Boundary terms in a cluster bound for the Kondo–Hubbard model on the sawtooth chain at n = 1

Spin-½ electrons move on an infinite one-dimensional lattice with sites A and B in each cell. Each site i also has a localized spin ½, labelled i′. Each cell's bonds, with the far end's cell offset in brackets, are of two types:
  α (base): A–A(1), with t = 1
  β (teeth): A–B, B–A(1), with t = 1.5
Coordination numbers are 4 for A, and 2 for B.

  H = −Σ_bonds t T_ij + Σ_sites [U d_i + J_K S_i·S_i′],

with T_ij = Σ_σ (c†_iσ c_jσ + h.c.), n_i = n_i↑ + n_i↓, d_i = n_i↑ n_i↓ and S_i the spin at i. Here U = 6 and J_K = −2. There is n = 1 electron per site, and e is the ground-state energy per site.

Take the cluster A0 A1 B1, with sites numbered 1 to 3 in that order. Sites are named by position, so B1 is site B of cell 1. Which equalities between the means of equivalent operators raise its lower bound on e most, starting from equal weights?

Bounds are rounded outwards (lower ones down, upper ones up). Gaps and percentages come from the printed numbers.

Averaging a ground state over the lattice's symmetries keeps its energy and gives equivalent terms equal means. So if a cluster operator h has the same total coefficient, for each type of term, as one cell of H − μ Σ n_i, then 2e − 2μ = ⟨h⟩, which is at least the lowest level λ of h over all sectors of particle number and Sᶻ. Each bound has its own best μ, and a cluster's means refer to a mixture of the lowest states of h with the right density. The cluster has the bonds α 12, β 23. Equal weights give
  h = −T_12 − 3 T_23 − (S_1·S_1′ + S_2·S_2′) + 3(d_1 + d_2) − 2 S_3·S_3′ + 6 d_3 − μ[0.5(n_1 + n_2) + n_3],
and e ≥ −2.4165 at μ ≈ 3.00. The largest sector has 56 states. Some of the means that should agree are (uncertified)
  S_1·S_1′ 0.236, S_2·S_2′ 0.104;
  d_1 0.024, d_2 0.160.

Upper bounds come from trial states. Uncorrelated sites, filled at random so as to minimize just the on-site terms, have energy −0.5. A Fermi sea among frozen local spins (hardly any net spin) gives e ≤ −1.1227. Matrix-product states of bond dimension 16, 40 and 100 give e ≤ −1.2167, −1.2239 and −1.2250. A gap is the distance from a lower bound to −1.2250, relative to the energy −0.5 + 1.2250 = 0.7250 gained over the uncorrelated sites.

If operators F and G are equivalent in the lattice, a multiple of F − G may be added to h, and the best one forces ⟨F⟩ = ⟨G⟩. For the five types of operator whose means disagree most, among simple ones on up to three orbitals, imposing just the most violated relation gives
  S_1′·S_2 − S_1·S_2′, with mean 0.230: e ≥ −2.4061;
  n_1 S_1′·S_2 − n_2 S_1·S_2′, with mean 0.230: e ≥ −2.4062;
  d_2 − d_1, with mean 0.136: e ≥ −2.3105;
  n_1 d_2 − n_2 d_1, with mean 0.137: e ≥ −2.2352;
  n_2 S_1·S_1′ − n_1 S_2·S_2′, with mean 0.132: e ≥ −2.3608.
Each step below makes such trials and keeps the best, reoptimizing all coefficients. An arrow is a translation, and ~ another symmetry.
step | F | G | their sites | ⟨F⟩, ⟨G⟩ before | both after | lower bound | its rise as a share of the starting gap
1 | n_1 d_2 | n_2 d_1 | A0 A1 ~ A1 A0 | 0.143, 0.006 | 0.109 | −2.2352 | 15%
2 | S_1·S_1′ | S_2·S_2′ | A0 → A1 | 0.195, 0.108 | 0.130 | −2.2022 | 2.8%
3 | S_1′·S_2 | S_1·S_2′ | A0 A1 ~ A0 A1 | −0.023, −0.280 | −0.066 | −2.1891 | 1.1%
4 | n_1 | n_2 | A0 → A1 | 1.050, 0.977 | 1.002 | −2.1792 | 0.8%
5 | d_2 | d_1 | A1 → A0 | 0.140, 0.121 | 0.136 | −2.1646 | 1.2%
6 | d_1 S_1′·S_2′ | d_2 S_1′·S_2′ | A0 A1 ~ A1 A0 | −0.021, −0.027 | −0.027 | −2.1645 | 0.01%
7 | n_2 S_1′·S_2′ | n_1 S_1′·S_2′ | A1 A0 ~ A0 A1 | −0.190, −0.197 | −0.186 | −2.1645 | 0%

At step 2 the largest mismatch, 0.193 between S_1′·S_2 and S_1·S_2′, would have gained 0.0112, against 0.0330 for the one kept. Steps 1, 3, 6 and 7 bring in operators that h did not contain. Rounded to three decimals, the final certificate, at μ = 3, adds to h
  0.001(n_1 d_2 − n_2 d_1) + 1.019(S_1·S_1′ − S_2·S_2′) + 0.199(S_1′·S_2 − S_1·S_2′) + 1.517(n_1 − n_2) + 3.034(d_2 − d_1) + 0.061(d_1 S_1′·S_2′ − d_2 S_1′·S_2′) + 0.03(n_2 S_1′·S_2′ − n_1 S_1′·S_2′).
With 0, 1, 2, … electrons the lowest levels are about 0.00, −6.64, −10.328, −10.329, −10.329, −6.64, 0.00. The proved minimum gives e ≥ [−10.3294 + 3 × 2]/2 = −2.1647. A separate certificate, not shown, has less rounded coefficients, and its own minimum over all particle numbers gives −2.1645.

Optimizing the weights of H's terms imposes 3 relations and gives −2.1773. Whole families (on any orbitals, primed or not), with X_ij = Σ_σ (c†_iσ c_jσ + h.c.) n_i,−σ and S_ij = ½ c†_i σ c_j + h.c. (σ being the Pauli matrices), add to that:
family | more relations | lower bound | share of that gap closed
+ S_i·S_j | 1 | −2.1646 | 1.3%
+ n_k S_i·S_j | 3 | −2.1648 | 1.3%
+ d_k S_i·S_j | 3 | −2.1684 | 0.9%
+ the families on up to two orbitals together | 3 | −2.1646 | 1.3%
+ the families on up to three orbitals together | 10 | −2.1643 | 1.4%
The single families' largest mismatches at the optimized weights are S_1′·S_2 −0.026 against S_1·S_2′ −0.270; n_1 S_1′·S_2 −0.026 against n_2 S_1·S_2′ −0.270; d_1 S_1′·S_2 0.002 against d_2 S_1·S_2′ −0.034.
The families X_ij, n_i d_j and S_k·S_ij, with three relations in all, gain next to nothing alone and have no row. The last row took 0.1 s from a warm start, and the seven chosen relations reach 99.9% of its gain over their starting point.

The gap 0.9393 of the best bound splits among the terms of H by the difference of their uncertified means:
term | coefficient per site | mean in the bound | in the best trial state | part of the gap
S_i·S_i′ on A | −1 | 0.1343 | 0.1929 | −0.059
d_i on A | 3 | 0.1359 | 0.0919 | −0.132
S_i·S_i′ on B | −1 | 0.1444 | 0.1968 | −0.052
d_i on B | 3 | 0.1253 | 0.0734 | −0.156
T_ij on α bonds | −0.5 | 0.5480 | 0.1465 | 0.201
T_ij on β bonds | −1.5 | 1.5969 | 0.8387 | 1.137

Result: −2.1643 ≤ e ≤ −1.2250, a gap of 130%. The lower bound comes from adding the families on up to three orbitals together, by a separate certificate that is not shown. The best mean-field energy found, −1.1227, is too high by 0.1023 to 1.0416.